The best order of 8 unequal ions on a ring

8 classical particles move on a circle of radius 1: 4 of kind A (charge q = 1), 2 of kind B (charge q = 4) and 2 of kind C (charge q = 9). A pair at chord distance r adds qq′/r. Find the order in the ground state, and enclose its energy E₀.

Bounds, including the cost of other orders, are rounded outwards (lower ones down, upper ones up), and the closest rival's energy down and its slack up. Percentages come from the printed bounds.

Clusters first. Each pair is best off diametrically opposite, which gives AA 6 × 0.5, AB 8 × 2, AC 8 × 4.5, BB 1 × 8, BC 4 × 18, CC 1 × 40.5. So E₀ ≥ 175.5. The sum of a triple's three such pair energies has the minimum (certified as below) AAA 1.7321 (×4), AAB 5.0318 (×12), AAC 10.3045 (×12), ABB 13.3208 (×4), ABC 26.5728 (×16), ACC 52.8199 (×4), BBC 50.1617 (×2), BCC 87.0465 (×2). Each pair lies in 6 triples, and dividing the total by 6 gives E₀ ≥ 192.51. The 70 clusters of 4, divided by 15, give 206.40. The 56 clusters of 5, divided by 20, give 218.80.

In a fixed cyclic order a pair's angle θ stays between 0 and 2π, and with r = 2 sin(θ/2) its energy has a second derivative of at least (1/8)qq′. Under shifts δ with Σqδ = 0, the pairs' Taylor terms ½ × (1/8)qq′(δ − δ′)² add up to (15/8)Σqδ², as Σq = 30. So trial angles with net torques G (per radian) bound their whole order by E ≥ E_trial − Σ (2/15)G²/q. Take ABACABAC at 0, 37.5, 75, 127.5, 180, 217.5, 255, 307.5 degrees. For each later particle, a row gives the distance, the pair energy and the torque on that particle, each calculated from the angles.
A₁ | 0.643, 6.22201, 9.165 | 1.218, 0.82134, 0.535 | 1.794, 5.01743, 1.237 | 2, 0.5, 0 | 1.894, 2.11209, −0.358 | 1.587, 0.63024, −0.242 | 0.885, 10.17435, −10.316
B₂ | 0.643, 6.22201, 9.165 | 1.414, 25.45584, 12.728 | 1.894, 2.11209, 0.358 | 2, 8, 0 | 1.894, 2.11209, −0.358 | 1.414, 25.45584, −12.728
A₃ | 0.885, 10.17435, 10.316 | 1.587, 0.63024, 0.242 | 1.894, 2.11209, 0.358 | 2, 0.5, 0 | 1.794, 5.01743, −1.237
C₄ | 0.885, 10.17435, 10.316 | 1.414, 25.45584, 12.728 | 1.794, 5.01743, 1.237 | 2, 40.5, 0
A₅ | 0.643, 6.22201, 9.165 | 1.218, 0.82134, 0.535 | 1.794, 5.01743, 1.237
B₆ | 0.643, 6.22201, 9.165 | 1.414, 25.45584, 12.728
A₇ | 0.885, 10.17435, 10.316
particle | G | slack
A₁ | −0.021 | 5.9×10⁻⁵
B₂ | 0 | 0
A₃ | 0.021 | 5.9×10⁻⁵
C₄ | 0 | 0
A₅ | −0.021 | 5.9×10⁻⁵
B₆ | 0 | 0
A₇ | 0.021 | 5.9×10⁻⁵
C₈ | 0 | 0
The rows' pair energies sum to 25.47746 + 69.35787 + 18.43411 + 81.14762 + 12.06078 + 31.67785 + 10.17435. The minimum for ABACABAC is therefore in [248.3298, 248.3301].

trial for ABACABAC | lower | upper | gap/E₀
equal spacing | 221 | 251 | 12%
equilibrium rounded to 5° | 244.8 | 248.6 | 1.5%
equilibrium rounded to 1° | 248.19 | 248.34 | 0.060%
equilibrium rounded to 0.1° | 248.32982 | 248.33007 | 0.00010%
Measured from the final upper bound, the cluster bounds leave 29%, 22%, 17% and 12%.

The closest rival, AACABBAC, taken at 0, 23.2, 75.3, 127.7, 165.1, 218.1, 255.5, 307.9, has the torques −0.008, 0.008, 0.076, −0.008, −0.069, 0.069, 0.008, −0.076, so it can't go below its energy less its slack, 248.504 − 0.001 = 248.503. Certifying all 33 orders (up to rotation and reflection) at their equilibria, in interval arithmetic, took 0.09 s. The table has the lowest 14 and the highest two.
rank | order | spacings, each to the nearest degree | E, at least
1 | ABACABAC | 38, 38, 52, 52, 38, 38, 52, 52 | 248.33004
2 | AACABBAC | 23, 52, 52, 37, 53, 37, 52, 52 | 248.504
3 | AABCABAC | 22, 36, 72, 53, 38, 37, 52, 51 | 248.734
4 | ABABACAC | 37, 35, 35, 37, 52, 56, 56, 52 | 248.790
5 | AABACABC | 22, 35, 37, 52, 53, 38, 73, 50 | 248.792
6 | AABACBAC | 22, 35, 37, 52, 73, 38, 53, 50 | 248.795
7 | AACABABC | 23, 52, 52, 37, 36, 36, 72, 52 | 248.802
8 | AABBACAC | 22, 35, 52, 37, 52, 55, 55, 50 | 248.895
9 | AAACABBC | 21, 21, 50, 52, 37, 54, 72, 51 | 248.916
10 | AABBCAAC | 22, 35, 53, 72, 52, 23, 52, 50 | 248.950
11 | AABCAABC | 22, 36, 72, 51, 22, 36, 72, 51 | 249.133
12 | AABCBAAC | 22, 36, 72, 72, 36, 22, 50, 50 | 249.145
13 | AAACBABC | 21, 21, 51, 72, 36, 36, 72, 51 | 249.173
14 | AABABCAC | 22, 35, 35, 36, 72, 56, 55, 50 | 249.227
32 | AAAABBCC | 20, 19, 19, 33, 53, 72, 95, 49 | 250.95
33 | AAAABCCB | 19, 19, 19, 33, 71, 95, 71, 33 | 251.56
The first equilibrium's energy is at most 248.33005. So 248.33004 ≤ E₀ ≤ 248.33005, and the ground state is ABACABAC. Any inequivalent order costs at least 0.17 more, about 0.068% of E₀.